The octupole polarizability of a harmonic well with a Lorentzian bump, in two dimensions

One particle moves in the 2D continuum with H = −½∇² + V and V = r²/2 + (8/3)/(r² + 1/3). The positive function ψ = (1 + 3r²) exp(−r²/2) solves Hψ = Eψ with E = 3, and so is the ground state. For W = r³ cos 3φ, bound α = 2⟨Wψ|(H − E)⁻¹|Wψ⟩/⟨ψ|ψ⟩ from both sides, using only averages in ψ. Bounds are rounded outwards. Widths are taken from the printed bounds; other table entries, intermediate steps and diagnostics use unrounded values.

As an exception, percentages come from the printed numbers.

The density ψ² has ⟨r⁴⟩ = 254/25, ⟨r⁶⟩ = 246/5 and ⟨r⁸⟩ = 7224/25. With u = rψ′/ψ, ⟨u²r⁴⟩ = 696/5, ⟨u²r⁶⟩ = 5352/5 and ⟨u²r⁸⟩ = 45936/5, and by parts ⟨2urᵏ⟩ = −(k + 2)⟨rᵏ⟩. The angular factor Y = cos 3φ has mean square 1/2, and −r²∇²Y = 9Y.

For a trial response Fψ, the energy above E is ½⟨|∇F|²⟩, so Hylleraas's principle reads α ≥ ⟨4FW − |∇F|²⟩. With F = f(r)Y this is (1/2)⟨4fr³ − f′² − 9f²/r²⟩. The best multiple of r³ gives Kirkwood's α ≥ (1/2)×(492/5)²/(4572/25) = 3362/127 ≈ 26.47. Adding r⁵ gives the matrix [4572/25, 5904/5; 5904/5, 245616/25] and source v = (492/5, 14448/25), so f = 308525r³/436677 − 3798r⁵/145559 and α ≥ (1/2)×54.4431 ≈ 27.221.

From above, take any flow J that carries the induced charge, −∇·(ψ²J) = 2ψ²W. Then ⟨4FW − |∇F|²⟩ = ⟨|J|² − |J − ∇F|²⟩, so α ≤ ⟨|J|²⟩ (Thomson's principle), with no need for a gap. For J = aY r̂ + br∇Y, any a(r) fixes 9b = 2r⁴ + ra′ + (1 + 2u)a, and α ≤ (1/2)⟨a² + 9b²⟩. A purely angular flow gives α ≤ (2/9)⟨r⁸⟩ = 4816/75 ≈ 64.22. For a = cr², the bound is (1/18)[28896/25 − 2×492c + Bc²], with B = 4×(696/5) − 18×(254/25) = 9348/25. At c = 25/19 it is α ≤ 13418/475 ≈ 28.25. Two terms have B = [9348/25, 11568/5; 11568/5, 441936/25] and the source 5v, so a = 1.600 r² − 0.04598 r⁴ and α ≤ 27.854.

With n terms on each side (powers 3, 5, 7, 9, … in f, and one lower in a):
n | ms | α ≥ | α ≤ | width/α
1 | 2 | 26.4 | 28.3 | 6.9%
2 | 7 | 27.22 | 27.86 | 2.3%
3 | 10 | 27.44 | 27.73 | 1.0%
4 | 19 | 27.53 | 27.68 | 0.54%
6 | 46 | 27.594 | 27.641 | 0.17%
8 | 91 | 27.610 | 27.629 | 0.069%
12 | 200 | 27.6174 | 27.6219 | 0.016%

Before rounding, the width is exactly ⟨|J − ∇F|²⟩. The flow accounts for 36% of it at n = 1 and 38% at n = 2. Kirkwood's value, 3362/127, is 4.2% too low. Read backwards with the last row, Unsöld's α ≤ 2⟨W²⟩/Δ limits the gap Δ from E to this channel's spectrum to at most 1.782.